A spin-4 Bose gas with collision energies 5, 0, 5, 4, 1: bounds for all particle numbers

N bosons of spin f = 4 share one spatial mode, so each has 9 states. With n_F the number of pairs of total spin F = 0, 2, 4, 6, 8,
H = 5 n₀ + 5 n₄ + 4 n₆ + n₈.
Bound the ground-state energy E_N for every N, and the energy per pair e = lim 2E_N/N².

After allowing for any numerical error, bounds are rounded outwards (lower ones down, upper ones up). Gaps and percentages come from the printed numbers.

The energy per pair is linear in the fractions x_F of pairs with each F, and any condensate bounds it from above. In one Zeeman state the x_F are squared Clebsch–Gordan coefficients, and the energies are about 1 for |4⟩, 2.4 for |3⟩, 3.022 for |2⟩, 2.139 for |1⟩ and 2.554 for |0⟩. The lowest has x = (0, 0, 0, 0, 1). Among all superpositions of two Zeeman states, the following have the two lowest interior minima. The state √p |2⟩ + √(1 − p) |0⟩ has at most (2161/715) p² + 2.5536 (1 − p)² + (2190/1001) p(1 − p), which is at most 1.925 at p = 0.431. The state √p |1⟩ + √(1 − p) |−1⟩ has at most (584/273) p² + (584/273) (1 − p)² + 4.0142 p(1 − p), which is at most 2.074 at p = 1/2. A search over all 9 amplitudes finds nothing below the best of these, so e ≤ 1.000, with x ≈ (0, 0, 0, 0, 1.000).

For k = 1, …, 8, the rank-k multipole's square, N + 2 Σ R_k(F) n_F with the 6j symbol R_k(F) = 9{4 4 F; 4 4 k}, isn't negative. So G_k = Σ R_k(F) x_F ≥ −1/(N − 1), which tends to 0. Minimizing over the x_F under such conditions bounds e from below. Start from e ≥ 0 at x₂ = 1, and each time impose the violated one that gains most. Bounds come from the unrounded minima.
1. G₆ = (2860 x₀ − 1469 x₂ + 1030 x₄ + 601 x₆ + 16 x₈)/2860 is −0.514 there. Imposing G₆ ≥ 0 gives e ≥ 0.989, at x₂ ≈ 0.011 and x₈ ≈ 0.989. In its place, G₄ (which was −0.15) would give 0.604, G₁ (which was −0.85) would give 0.515 and G₃ (which was −0.22) would give 0.460.
All 8 now hold. As Σ x_F = 1,
5 x₀ + 5 x₄ + 4 x₆ + x₈ = 1469/1485 + (52/27) G₆ + (344/165) x₀ + (1642/495) x₄ + (86/33) x₆,
so for every N, (1469/1485) N(N − 1) − (52/27) N ≤ 2E_N ≤ N(N − 1).

Unrounded, the best condensate has G₁ ≈ 0.80, G₂ ≈ 0.51, G₃ ≈ 0.25, G₄ ≈ 0.098, G₅ ≈ 0.028, G₆ ≈ 0.0056, G₇ ≈ 0.00070, G₈ ≈ 4.1×10⁻⁵. Its excess of 0.011 over 0.989 comes from the certificate's terms (multiplier times value in the unrounded state), led by (52/27)·0.00559 for G₆ (98%). The other 2% is rounding.

Any q of the bosons have at least the q-particle ground energy, so that energy per pair also bounds e. It can be taken for the plain H, or after subtracting the best multiples of the G_k.
q | levels | e ≥, plain | e ≥, with G_k | gap | time
2 | 5 | 0.000 | 0.989 | 0.67% | <1 ms
3 | 13 | 0.999 | 0.999 | 0.061% | 30 ms
4 | 33 | 0.999 | 0.999 | 0.061% | 40 ms
6 | 151 | 0.999 | 0.999 | 0.061% | 60 ms
8 | 526 | 0.999 | 0.999 | 0.061% | 0.3 s
Gaps are shares of 119/45 − 1.000, the gain over the mean pair energy. So 0.999 ≤ e ≤ 1.000, with the lower bound from the row q = 3, whose own certificate isn't printed.

At finite N, the bounds on E_N are:
N | ≥ (same certificate) | ≥ (linear program at this N) | ≤ (diagonalization) | ≤ (condensate)
6 | 9.0 | 9.0 | 15.0 | 15.0
8 | 19.9 | 19.9 | 28.0 | 28.0
9 | 26.9 | 26.9 | 36.0 | 36.0
12 | 53.7 | 53.7 | 66.0 | 66.0
16 | 103.2 | 103.2 | 120.0 | 120.0